A few dressed operators in place of all of T1 and T2: 7 electrons in 8 orbitals of Al₄⁺ as a rhombus with sides of 2.55 Å and an angle of 85° at atoms 1 and 3

Al₄⁺, as a rhombus with sides of 2.55 Å and an angle of 85° at atoms 1 and 3. It lies in the yz plane. We keep 7 electrons in 8 delocalized ROHF/6-31G orbitals of the doublet, named by their main parts, and freeze the other 44. Filled in the mean field: 1 = σ(Al1–Al2–Al3) + σ(Al2–Al1–Al4), 2 = σ(Al1–Al2–Al3) − σ(Al2–Al1–Al4), 3 = px(Al1) + px(Al2) + px(Al3) + px(Al4). Half filled: 4 = py(Al1) + pz(Al2) − py(Al3) − pz(Al4). Empty: 5 = px(Al2) − px(Al4), 6 = py(Al2), 7 = πx*(Al1–Al4), 8 = p(Al1) + sp(Al4).

H = Σ h_pq E_pq + ½ Σ (pq|rs)(E_pq E_rs − δ_qr E_ps), where E_pq = a_p†a_q + b_p†b_q, and a and b annihilate up and down electrons. Our bounds are for this finite model, defined by these rounded integrals, with h_pq = h_qp, (pq|rs) = (qp|rs) = (rs|pq) and all others zero. Repulsion integrals under 15 were replaced by their mean field. All energies are in millihartree.
h11 = −2117, h22 = −1840, h33 = −1607, h44 = −1676, h55 = −1488, h66 = −1595, h77 = −1542, h88 = −1425, h14 = −64, h16 = 88, h18 = −8, h26 = 103, h28 = 38, h35 = −118, h37 = −71, h48 = −105, h57 = 70
(11|11) = 327, (11|22) = 263, (11|33) = 219, (11|44) = 234, (11|55) = 218, (11|66) = 265, (11|77) = 248, (11|88) = 238, (22|22) = 258, (22|33) = 200, (22|44) = 216, (22|55) = 198, (22|66) = 237, (22|77) = 239, (22|88) = 230, (33|33) = 206, (33|44) = 201, (33|55) = 204, (33|66) = 194, (33|77) = 198, (33|88) = 191, (44|44) = 231, (44|55) = 201, (44|66) = 204, (44|77) = 199, (44|88) = 215, (55|55) = 229, (55|66) = 210, (55|77) = 186, (55|88) = 189, (66|66) = 307, (66|77) = 191, (66|88) = 182, (77|77) = 263, (77|88) = 233, (88|88) = 259
(12|12) = 64, (13|13) = 23, (14|14) = 36, (15|15) = 20, (16|16) = 34, (17|17) = 23, (18|18) = 20, (24|24) = 27, (25|25) = 15, (26|26) = 39, (27|27) = 38, (28|28) = 27, (35|35) = 52, (37|37) = 37, (48|48) = 36, (57|57) = 25, (68|68) = 18
(11|14) = 40, (11|16) = −31, (11|26) = −21, (11|28) = −19, (11|35) = 40, (11|37) = 17, (11|48) = 26, (11|57) = −19, (22|26) = −15, (22|35) = 28, (22|37) = 19, (22|48) = 26, (22|57) = −16, (33|16) = −17, (33|26) = −16, (44|26) = −15, (55|12) = 21, (55|37) = −20, (66|12) = 52, (66|14) = 16, (66|18) = −19, (66|24) = −15, (66|26) = 23, (66|35) = 49, (66|37) = −15, (66|57) = −37, (66|68) = 27, (77|12) = −39, (77|14) = 16, (77|26) = −27, (77|37) = 43, (77|48) = 34, (88|12) = −41, (88|24) = 21, (88|26) = −31, (88|37) = 28, (88|48) = 28, (88|68) = −20
(12|24) = −24, (12|26) = 24, (12|28) = −15, (12|35) = 26, (12|37) = −38, (12|48) = −25, (12|57) = −26, (12|68) = 26, (13|15) = 18, (13|27) = −24, (14|28) = −16, (14|35) = 17, (14|48) = 16, (15|25) = 15, (15|27) = −16, (16|26) = 22, (17|23) = −15, (17|27) = −18, (24|35) = −15, (24|68) = −16, (26|37) = −15, (35|57) = −33, (35|68) = 16, (37|48) = 25

Can we bound the energy E of the lowest doublet to within 2 with a few well-chosen sums of cubic operators? The variational 2-RDM (two-electron reduced density matrix) lower bound, or bootstrap, is a semidefinite program. Its unknowns are the one- and two-body moments (expectation values), and it minimizes ⟨H⟩ under conditions that the true state meets. The moments that it finds, the minimizer, need not be those of any state. They can be taken real, and averaged over spin rotations and the changes of orbitals' signs that leave H unchanged. For an open shell, averaging over rotations makes the program smaller but the bound weaker. We start with the sum rules ⟨N⟩ = 7, ⟨E_pq N⟩ = 7⟨E_pq⟩ and ⟨S²⟩ = ¾, and with ⟨O†O⟩ ≥ 0 for every O that removes two electrons (the P condition), adds two (Q) or moves one (G). The three-index conditions T1 and T2 are large, so we impose them only on a few chosen operators, such as eigenvectors of their matrices at the current minimizer. Each can give a separate inequality, or a row of a small matrix, which covers their combinations too. At each step we try further conditions, shortlist them by their results, and from that list keep the cheapest that meets the target, or else the cheapest that gains at least three quarters as much as the best.

For orbital 1, say, α1 = a1†a1, β1 = b1†b1, α1′ = 1 − α1, n1 = E11, m1 = 2 − n1, q1 = n1 − 1, S1 is its spin, and s1 and d1 project on single and double occupation. A configuration lists the number of electrons in each orbital. The upper bound comes from a trial state, here the lowest doublet eigenvector, at −8266.00. Its main configurations, with their weights rounded down, are 22120000 95.6%, 20120200 0.54%, 20120020 0.49%, 22010011 0.45%, 11220010 0.30%, 22100002 0.28%. Numbers are computed in floating point unless they are called proved. Proved bounds are rounded outwards. Unproved energies and gains can be off by 1 in their last digit, as we round them so that they add up. Working uses the printed numbers, an expectation value given without working uses the unrounded moments, and a 0 may be a small number rounded.

Step 1. P, Q and G give −8283.54, which leaves a gap of 17.54. We show a few of the moments, rounded, in units of 10⁻³. We mostly pick ones that differ a lot from the trial state's, or that a test below depends on.
moment | meaning | trial state | minimizer
d8 | orbital 8 doubly occupied | 4 | 14
m4 | holes in orbital 4 | 12 | 355
q3 | excess electrons in orbital 3 | −4 | 279
s3 | orbital 3 singly occupied | 987 | 641
S4·S8 | spin correlation of orbital 4 and orbital 8 | −4 | −14
E53² | a pair from orbital 3 to orbital 5 | 0 | −185
E73E84 | electrons from orbital 3 to πx*(Al1–Al4) and from orbital 4 to orbital 8 | −95 | −208
Against the trial state, the minimizer changes the terms of H that move no electrons by +39.3. Among the others, it saves most on moving a pair from orbital 3 to orbital 5 (−9.6), then two electrons from orbitals 3 and 4 to πx*(Al1–Al4) and orbital 8 (−5.7), then a pair from orbital 3 to πx*(Al1–Al4) (−3.3).

Erdahl's T1 condition is ⟨O†O + OO†⟩ ≥ 0 for any sum O of products of three annihilators. The three-body terms cancel. T2 is like T1, but for products of a creator followed by two annihilators.
We count one eigenvector for each spin multiplet, and mark the quartets with a star. T1's lowest eigenvalues are −20, −20, −18, −17, −16, −15, −14, −14, −13, −13, −12, −11, −11, −9.9. T2's lowest eigenvalues are −29, −29, −27, −25, −23, −23, −23, −22, −21, −21, −21, −20, −20, −19.

To find the numbered tests, we scan thousands of simple three-index inequalities at the minimizer, and pick a few that it breaks, favouring short ones with a large estimated gain.

(1) This tests a diagonal element of T2 on orbitals 4 and 8, with u = b8†a4a8, writing (u,v) for ⟨u†v + vu†⟩.
(u,u) = ⟨α4α8β8′ + α4′α8′β8⟩ = ⟨½ n8 − d8 + ⅔ S4·S8⟩ = ½(32) − 14 + ⅔(−14) ≈ −7.3, which is impossible. The trial state gives 0.5.

T2′ extends T2 by letting each of its two squares add its own single annihilators, on any of the same orbitals, to O. Three sets in braces give the orbitals for each of O's three factors. Eigenvectors halfway to the trial state are taken at the mean of its moments and the minimizer's.
A condition's cost is its number of Lagrange multipliers: one for an equation or inequality, and r(r + 1)/2 for each spin block with r rows, which makes 6304 for P, Q and G. Its gain is the rise in the bound when we add it and solve again.
To search for good orbitals for a type of condition, we estimate the gains of many choices, solve with up to three of the most promising, and list the best. Other candidates may just take the orbitals of a numbered test. In all we solve with 12 conditions, and list 11.
condition | cost | gain
lowest T1 eigenvector | 1 | 0.71
lowest T2 eigenvector | 1 | 0.86
(1) alone | 1 | 0.56
12 lowest T1 eigenvectors as separate inequalities | 12 | 1.76
12 lowest T2 eigenvectors as separate inequalities | 12 | 3.61
24 lowest T1 eigenvectors as separate inequalities | 24 | 2.14
12 lowest T1 eigenvectors as one matrix | 78 | 3.30
12 lowest T2 eigenvectors as one matrix | 78 | 4.35
12 lowest T2 eigenvectors halfway to the trial state as one matrix | 78 | 5.31
T1 on {1,2}{1,2,4}{4,6,8} | 281 | 0.57
T2′ on the commutators [H, a_p] | 300 | 0.07
We keep the 12 lowest T2 eigenvectors halfway to the trial state as one matrix, and the gap falls to 12.23.

Step 2. The unit is now 10⁻⁴.
moment | meaning | trial state | minimizer
d8 | orbital 8 doubly occupied | 44 | 117
m4 | holes in orbital 4 | 122 | 3159
s3 | orbital 3 singly occupied | 9872 | 6915
S4·S8 | spin correlation of orbital 4 and orbital 8 | −37 | −115
E53² | a pair from orbital 3 to orbital 5 | 2 | −1547

T1's lowest eigenvalues are −155, −123, −115, −103, −97, −95, −84, −76, −75, −74, −70, −70*, −68, −62. T2's lowest eigenvalues are −144, −135, −128, −127, −127*, −122, −121, −120, −116, −113, −111, −111, −108, −107. The lowest eigenvector of T1 begins 0.66 b5a4b3 − 0.61 b5b4a3 − 0.17 b7b3a1 − 0.15 b7b5a1 + 0.11 a7b5b1. These terms carry 87% of its weight, and on their own give ⟨O†O + OO†⟩ = −81.

(2) This tests the amplitude for moving an electron from orbital 2 to orbital 4 with the T2 operators u = b8†a4a8 and v = b8†a2a8.
(u,u) = ⟨α4α8β8′ + α4′α8′β8⟩ = ⟨½ n8 − d8 + ⅔ S4·S8⟩ = ½(264) − 117 + ⅔(−115) ≈ −62, which is already impossible
(v,v) = ⟨α2α8β8′ + α2′α8′β8⟩ = ⟨½ n8 − d8 + ⅔ S2·S8⟩ = ½(264) − 117 + ⅔(−16) ≈ 4.3
(u,v) = ⟨a4†a2α8 − a4†a2β8⟩ = ⟨−⅙ E42n8 − ⅓ E82E48⟩ = −⅙(−37) − ⅓(−21) ≈ 13.2
For O = 3u − v, (O,O) = 9(−62) + 4.3 − 6(13.2) ≈ −633, which is impossible. The trial state gives 82.

We solve with 11 conditions, and list 10.
condition | cost | gain
lowest T1 eigenvector | 1 | 0.16
lowest T2 eigenvector | 1 | 0.48
(2) alone | 1 | 0.51
12 lowest T1 eigenvectors as separate inequalities | 12 | 1.11
12 lowest T2 eigenvectors as separate inequalities | 12 | 1.18
12 lowest T1 eigenvectors halfway to the trial state as one matrix | 58 | 1.67
12 lowest T1 eigenvectors as one matrix | 67 | 1.42
12 lowest T2 eigenvectors as one matrix | 67 | 1.77
12 lowest T2 eigenvectors in one matrix with those kept | 277 | 2.19
T1 on {3,5}{1,2,4}{3,5,7} | 345 | 0.34
We keep the 12 lowest T1 eigenvectors halfway to the trial state as one matrix, and the gap falls to 10.56.

Step 3.
moment | meaning | trial state | minimizer
m4 | holes in orbital 4 | 122 | 2938
q3 | excess electrons in orbital 3 | −39 | 2321
s3 | orbital 3 singly occupied | 9872 | 7275
E53² | a pair from orbital 3 to orbital 5 | 2 | −1347
E73E84 | electrons from orbital 3 to πx*(Al1–Al4) and from orbital 4 to orbital 8 | −951 | −1700

T1's lowest eigenvalues are −97, −78, −66, −65, −64, −61, −55, −55, −49, −45, −44, −39*, −39, −39. T2's lowest eigenvalues are −122, −114, −111, −111, −109, −104, −104, −103*, −98, −97, −95, −94, −93, −90. The lowest eigenvector of T2 begins 0.35 a1†b3a3 + 0.28 a6†b5a5 − 0.20 a6†b5a3 + 0.19 b3†b5b1 + 0.18 a8†b6a6. These terms carry 31% of its weight, and on their own give ⟨O†O + OO†⟩ = 71, so the small terms are what makes it negative.

condition | cost | gain
lowest T1 eigenvector | 1 | 0.13
12 lowest T1 eigenvectors as separate inequalities | 12 | 0.50
12 lowest T2 eigenvectors as separate inequalities | 12 | 0.65
24 lowest T2 eigenvectors as separate inequalities | 24 | 0.94
12 lowest T1 eigenvectors as one matrix | 67 | 0.74
12 lowest T2 eigenvectors as one matrix | 67 | 0.93
12 lowest T1 eigenvectors in one matrix with those kept | 237 | 0.93
T1 on {1,2}{2,6}{3,5,7} | 276 | 0.18
12 lowest T2 eigenvectors in one matrix with those kept | 277 | 1.34
We keep the 12 lowest T2 eigenvectors in one matrix with those kept, and the gap falls to 9.22.

Step 4.
moment | meaning | trial state | minimizer
d8 | orbital 8 doubly occupied | 44 | 95
m4 | holes in orbital 4 | 122 | 2521
s3 | orbital 3 singly occupied | 9872 | 7601
E53² | a pair from orbital 3 to orbital 5 | 2 | −1220
E73E84 | electrons from orbital 3 to πx*(Al1–Al4) and from orbital 4 to orbital 8 | −951 | −1514
Against the trial state, the minimizer changes the terms of H that move no electrons by +23.7. Among the others, it saves most on moving a pair from orbital 3 to orbital 5 (−6.4), then two electrons from orbitals 3 and 4 to πx*(Al1–Al4) and orbital 8 (−2.8).

T1's lowest eigenvalues are −66, −64, −56, −51, −48, −42, −41, −35, −35*, −29, −28, −28, −25, −25. T2's lowest eigenvalues are −76, −74, −72, −69, −67, −65, −64*, −63, −60, −60, −59, −55, −55, −54. The lowest eigenvector of T2 begins 0.24 a2†b7a1 − 0.24 a7†b7a5 − 0.23 a6†b7a4 + 0.21 b2†b7b1 − 0.19 b6†b7b4. These terms carry 25% of its weight, and on their own give ⟨O†O + OO†⟩ = 26.

(3) This tests the amplitude for moving two electrons from orbitals 3 and 4 to πx*(Al1–Al4) and orbital 8 with the T2 operators u = E87a8, v = n8a7 and w = E83a4.
(u,u) = ⟨n8 − d8 − 2 S7·S8⟩ = 103
(v,v) = ⟨n8 + 2 d8⟩ = 400
(w,w) = ⟨1 + q3 − ½ m4 − ½ n8 − ½ q3m4 − ½ q3n8 + ½ m4n8 − 2 S3·S8⟩ = 9769
(u,v) = ⟨−½ n8 − d8⟩ = −200
(u,w) = ⟨½ E73E84⟩ = −757
(v,w) = ⟨½ E83E74⟩ = 419
For O = 16u + 7v + w, (O,O) = 256(103) + 49(400) + 9769 + 224(−200) + 32(−757) + 14(419) = −7421, which is impossible. The trial state gives 10024.

condition | cost | gain
(3) with any coefficients | 6 | 0.03
12 lowest T1 eigenvectors as separate inequalities | 12 | 0.29
12 lowest T2 eigenvectors as separate inequalities | 12 | 0.87
T2 on {8}†{1,8}{2,4} | 46 | 0.46
12 lowest T2 eigenvectors halfway to the trial state as one matrix | 51 | 1.39
12 lowest T1 eigenvectors as one matrix | 67 | 0.37
12 lowest T2 eigenvectors as one matrix | 67 | 1.01
24 lowest T1 eigenvectors as one matrix | 205 | 0.55
12 lowest T1 eigenvectors in one matrix with those kept | 237 | 0.55
12 lowest T2 eigenvectors in one matrix with those kept | 598 | 1.28
We keep the 12 lowest T2 eigenvectors halfway to the trial state as one matrix, and the gap falls to 7.83.

Step 5.
moment | meaning | trial state | minimizer
m4 | holes in orbital 4 | 122 | 2738
q3 | excess electrons in orbital 3 | −39 | 2128
s3 | orbital 3 singly occupied | 9872 | 7484
E53² | a pair from orbital 3 to orbital 5 | 2 | −1222
E73² | a pair from orbital 3 to πx*(Al1–Al4) | 0 | −617

T1's lowest eigenvalues are −70, −58, −57, −51, −46, −43, −43, −39, −31, −29, −27*, −26, −24, −22*. T2's lowest eigenvalues are −76, −75, −72, −68, −68, −66, −65, −60, −57*, −57, −56, −54, −53, −53. The lowest eigenvector of T2 begins 0.33 a2†a3b2 + 0.32 a1†a3b2 + 0.23 a2†a3b1 − 0.21 a1†b3a2 + 0.20 b4†b7b2. These terms carry 35% of its weight, and on their own give ⟨O†O + OO†⟩ = 17.

We solve with 10 conditions, and list 9.
condition | cost | gain
12 lowest T1 eigenvectors as separate inequalities | 12 | 0.21
12 lowest T2 eigenvectors as separate inequalities | 12 | 0.25
24 lowest T1 eigenvectors as separate inequalities | 24 | 0.22
24 lowest T2 eigenvectors as separate inequalities | 24 | 0.30
12 lowest T1 eigenvectors as one matrix | 67 | 0.25
12 lowest T2 eigenvectors as one matrix | 67 | 0.35
12 lowest T1 eigenvectors in one matrix with those kept | 237 | 0.40
T2 on {1,2,8}†{1,8}{2,4} | 378 | 0.01
12 lowest T2 eigenvectors in one matrix with those kept | 961 | 1.00
We keep the 12 lowest T2 eigenvectors in one matrix with those kept, and the gap falls to 6.83.

Step 6.
moment | meaning | trial state | minimizer
m4 | holes in orbital 4 | 122 | 2292
q3 | excess electrons in orbital 3 | −39 | 1814
s3 | orbital 3 singly occupied | 9872 | 7897
E53² | a pair from orbital 3 to orbital 5 | 2 | −929
E73E84 | electrons from orbital 3 to πx*(Al1–Al4) and from orbital 4 to orbital 8 | −951 | −1369

T1's lowest eigenvalues are −41, −37, −37, −29, −26, −25, −25*, −21*, −20, −20, −19, −16, −13, −12. T2's lowest eigenvalues are −49, −44, −43, −39, −39, −37, −36, −35, −35*, −33, −33, −31, −30, −29. The lowest eigenvector of T2 begins 0.55 a6†b6a4 − 0.27 a6†a6b4 + 0.27 b6†b6b4 + 0.24 a7†b7a4 − 0.17 a6†a8b2. These terms carry 53% of its weight, and on their own give ⟨O†O + OO†⟩ = 11.

We solve with 10 conditions, and list 9.
condition | cost | gain
lowest T1 eigenvector | 1 | 0.05
lowest T2 eigenvector | 1 | 0.05
12 lowest T1 eigenvectors as separate inequalities | 12 | 0.20
12 lowest T2 eigenvectors as separate inequalities | 12 | 0.22
12 lowest T1 eigenvectors as one matrix | 58 | 0.26
12 lowest T2 eigenvectors as one matrix | 67 | 0.35
T1 on {6}{1,2,8}{3,5,7} | 216 | 0.04
12 lowest T1 eigenvectors in one matrix with those kept | 220 | 0.35
12 lowest T2 eigenvectors in one matrix with those kept | 1506 | 0.79
We keep the 12 lowest T2 eigenvectors in one matrix with those kept, and the gap falls to 6.04.

We stop here, at our limit of six steps.

These six additions cost 2931, and fall short of the target. Leaving out each addition in turn would lose 0.00, 0.69, 0.00, 0.00, 0.00 and 0.79. For comparison, P, Q and G would leave 9.16 with all of T1 at a cost of 15792, or 0.80 with all of T2′ at a cost of 164856.

For the member of the multiplet with Sz = S, which S₊ annihilates, instead of the average over rotations, P, Q and G alone would cost 18200 and leave an energy gap of 12.98.

For the conditions that we kept, the Lagrange multipliers write H as a constant plus terms with nonnegative expectation values (a sum-of-squares certificate, too long to print). Rounding them and the trial state, checking in exact arithmetic and rounding the result outwards proves −8272.04 ≤ E ≤ −8266.00.
Evaluating the certificate in the trial state shows where the remaining gap is, rounded so as to add up: 0.44 in P, 0.24 in Q, 1.41 in G, 0.60 in step 2's addition, 0.03 in step 4's addition, 0.12 in step 5's addition and 3.20 in step 6's addition. The other conditions have under 0.01 each.